Frustrating spins 1/2 and 1 on an 8-site fragment of the face-centred cubic lattice

Sites 1, 3, 6, 7, 8 have spin s = 1; sites 2, 4, 5 have spin s = 1/2. H = Σ J Sᵢ·Sⱼ over 15 bonds:
J = 2 on 1–2, 2–3, 2–5, 2–6, 3–4, 4–6
J = −1 on 5–7, 5–8, 6–7, 6–8, 7–8
J = x on 1–5, 3–5, 3–6, 5–6
As x rises from 0, bound the first point x* at which the ground state's total spin changes.

Bounds are rounded outwards (lower ones down, upper ones up), and the intercepts and slopes of the states' lines are rounded up. Percentages come from the printed bounds.

Write H = A + xB. For x ≤ 0, Lieb–Mattis applies to the sublattices {1,3,5,6,7,8} and {2,4}, of spins 5×1 + 1/2 = 11/2 and 2×1/2 = 1, so S = 9/2. Let E be the lowest energy with S = 9/2, and F that of the other 6 sectors. Certified diagonalization (<0.1 s) gives, at x = 0:
S | multiplets | energy ≥ | slope ⟨B⟩ ≤
1/2 | 72 | −6.614 | −0.967
3/2 | 106 | −8.336 | −0.388
5/2 | 94 | −9.590 | 0.921
7/2 | 58 | −10.464 | 1.702
9/2 | 25 | −11.225 | 2.432
11/2 | 7 | −6.581 | 2.491
13/2 | 1 | 1.499 | 2.501

Split B into solvable pieces, with S(…) summing spins:
  0.5 S(3,5,6)² ≥ 0.5×(1/2)×(3/2) = 0.375
  S₁·S₅ ≥ −(1/2)×(1 + 1) = −1
Subtract the squares' s(s+1) terms, 1×2 + 0.5×0.75 = 2.375. So B ≥ 0.375 − 1 − 2.375 = −3. By Weyl, F ≥ −10.464 − 3x while E's state at x = 0 gives E ≤ −11.224 + 2.432x, so x* ≥ 0.76/5.432 ≥ 0.139.

E and F are concave, so they lie above their chords and below their states' lines ⟨A⟩ + x⟨B⟩. The spin holds while one of E's lines is under F's chords, and has changed once one of F's lines is under E's chords. A coarse scan first finds the spin changed at x = 1, so start there.
x = 1: E ≥ −8.843 with line −11.13 + 2.289x, and F ≥ −9.933 (S = 5/2) with line −8.673 − 1.259x.
  −11.224 + 2.432x minus F's chord is −0.76 at 0 and 1.141 at 1, so x* ≥ 1×0.76/1.901 ≥ 0.39.
  −8.673 − 1.259x minus E's chord is 2.552 at 0 and −1.089 at 1, so x* ≤ 1×2.552/3.641 ≤ 0.71.
x = 0.5: E ≥ −10.018 with line −11.213 + 2.393x, and F ≥ −9.875 (S = 7/2) with line −10.111 + 0.476x.
  [0, 0.5] is safe: at worst, at 0.5, −10.016 < −9.875.
  −11.213 + 2.393x minus F's chord is −0.1415 at 0.5 and 1.113 at 1, so x* ≥ 0.5 + 0.5×0.1415/1.2545 ≥ 0.556.
  −10.111 + 0.476x minus E's chord is 0.145 at 0.5 and −0.792 at 1, so x* ≤ 0.5 + 0.5×0.145/0.937 ≤ 0.578.
x = 0.59: E ≥ −9.8025 with line −11.207 + 2.3808x, and F ≥ −9.843 (S = 7/2) with line −9.9738 + 0.2219x.
  −11.207 + 2.3808x minus F's chord is −0.1416 at 0.5 and 0.040672 at 0.59, so x* ≥ 0.5 + 0.09×0.1416/0.182272 ≥ 0.5699.
  −9.9738 + 0.2219x minus E's chord is 0.15515 at 0.5 and −0.040379 at 0.59, so x* ≤ 0.5 + 0.09×0.15515/0.195529 ≤ 0.5715.

So 0.5699 ≤ x* ≤ 0.5715. The width is 0.28% of the lower end, and Weyl's bound reached 24% of that end. To first order in x, S = 3/2 would cross at (−8.336 + 11.225)/(2.432 + 0.388) ≈ 1.02. Classical spins start to cant near 0.549. Further diagonalization finds a ground state with S = 7/2 at x = 0.573; S = 5/2 at x = 1, 1.5 and 2; S = 3/2 at x = 3, 5 and 10.